Torsional levels of 2-(pyrrol-2-yl)pyridine

Let φ be the N–C–C–N dihedral angle of 2-(pyrrol-2-yl)pyridine (SMILES c1ccc(-c2ccc[nH]2)nc1). In cm⁻¹, on 2π-periodic functions,

H = −F d²/dφ² + V, F = 0.495, V = 1960 − 739 cos φ − 1209 cos 2φ − 108 cos 3φ + 119 cos 4φ − 23 cos 5φ.

V was fitted to MP2/def2-TZVP energies along a relaxed scan (rms error 20 cm⁻¹), and F to the inverse reduced moment of inertia; the rounded numbers define H. Let E₀ < E₁ < … be the levels whose states are even in φ. Bound the ground level E₀ and the spacings above it, and find what they prove about the shape of 2-(pyrrol-2-yl)pyridine. All claims are about this model, not about experiment.

Bounds, including derived ones, the tabulated min U and any figure marked "at least" or "at most", are rounded outwards (lower ones down, upper ones up). Percentages come from the printed numbers.

Between 0° and 180°, V peaks at 95° (3308.9). The well at 0° has V = 0.0000 and V″ = 5218.000, so its harmonic quantum is √(2·0.495·5218.000) = 71.8736 and its harmonic ground level 35.9368. The well at 180° has V = 1740.0000 and V″ = 646.0000, so its harmonic quantum is √(2·0.495·646.0000) = 25.2891 and its harmonic ground level 1752.6446.

For any S(φ), Barta's inequality with exp S gives E₀ ≥ min U, where U = V − 0.495(S″ + S′²). A cosine series S makes U a polynomial in cos φ, whose minimum is checked by Sturm's theorem.

S = 72.41 cos φ gives U ≈ 662.3060 − 703.1571 cos φ + 88.6940 cos 2φ − 108.0000 cos 3φ + 119.0000 cos 4φ − 23.0000 cos 5φ, with the minimum 35.8291 at 5°.

S = 80.603 cos φ − 2.04 cos 2φ gives a U with the minima 35.85694 at 5° and 35.89416 at 107°.

S = 79.58573 cos φ − 1.45052 cos 2φ − 0.148593 cos 3φ gives a U with the minima 35.860925 at 0° and 35.860925 at 8°.

cosines in S | best min U found | distance to the upper bound 35.861085, relative to the zero-point energy 35.9 | time
1 | 35.829 | 0.089% | 80 ms
2 | 35.8569 | 0.012% | 100 ms
3 | 35.86092 | 0.00046% | 200 ms

Excited levels need another argument. Keep cos mφ for m ≤ M. Within the omitted waves H ≥ 0.495m², and only the first 5 of them couple back, so a finite matrix bounds every level from below. That floor passes E₁₃ only from m ≈ √(1754/0.495) = 59.5. The upper ends are Ritz values, and the results after this table use M = 90. Rows that would repeat the one above are left out.

M | E₀ | E₁₃ | time
20 | [−214, 37] | [360, 2477] | 20 ms
30 | [35.75, 35.87] | [677, 2051] | 30 ms
40 | [35.861083, 35.861085] | [1093, 1890] | 40 ms
50 | [35.861084, 35.861085] | [1442, 1799] | 60 ms
60 | [35.861084, 35.861085] | [1676, 1754] | 70 ms
70 | [35.861084, 35.861085] | [1753.925045, 1753.925046] | 90 ms

In this table Barta's bound with 3 cosines is passed at M = 40. The lowest harmonic level, 35.9368, is too high by at least 0.075.

With E₁ in [178.6954, 178.6955], the spacing E₁ − E₀ is 142.83 to 142.84. The same truncation works in the other sector, where the bounds are subtracted before rounding. Among sin mφ, the lowest level is 71.569 to 71.570 above E₀. E₀ is about 3273.0 below the lowest peak, at 95°.

Which levels belong to the well at 180°? A Ritz vector's residual, over the certified distance to the neighbouring levels, bounds the error in any probability (Davis–Kahan), here by 1×10⁻⁸. The weights from 95° to 180°, with its symmetric images, are:

level | energy | weight
E₀ | [35.861084, 35.861085] | ≤ 0.001
E₁ | [178.6954, 178.6955] | ≤ 0.001
E₂ | [320.2969, 320.2970] | ≤ 0.001
E₁₀ | [1405.0033, 1405.0034] | ≤ 0.001
E₁₁ | [1533.9125, 1533.9126] | ≤ 0.001
E₁₂ | [1661.1368, 1661.1369] | ≤ 0.001
E₁₃ | [1753.925045, 1753.925046] | ≥ 0.999

The omitted levels, E₃ to E₉, have weights of at most 0.001. So E₁₃ is the first of these levels to lie mostly in that range, and it is below the well's rim, 3308.9. That conformer of 2-(pyrrol-2-yl)pyridine is 1718.0 to 1718.1 cm⁻¹ above the ground level. Against the well at 0°, the minima alone would say 1740.00, and the harmonic levels 1716.71.

Gaps and ratios use the printed bounds unless stated. Intermediate decimals and uncertified values are each rounded from full precision.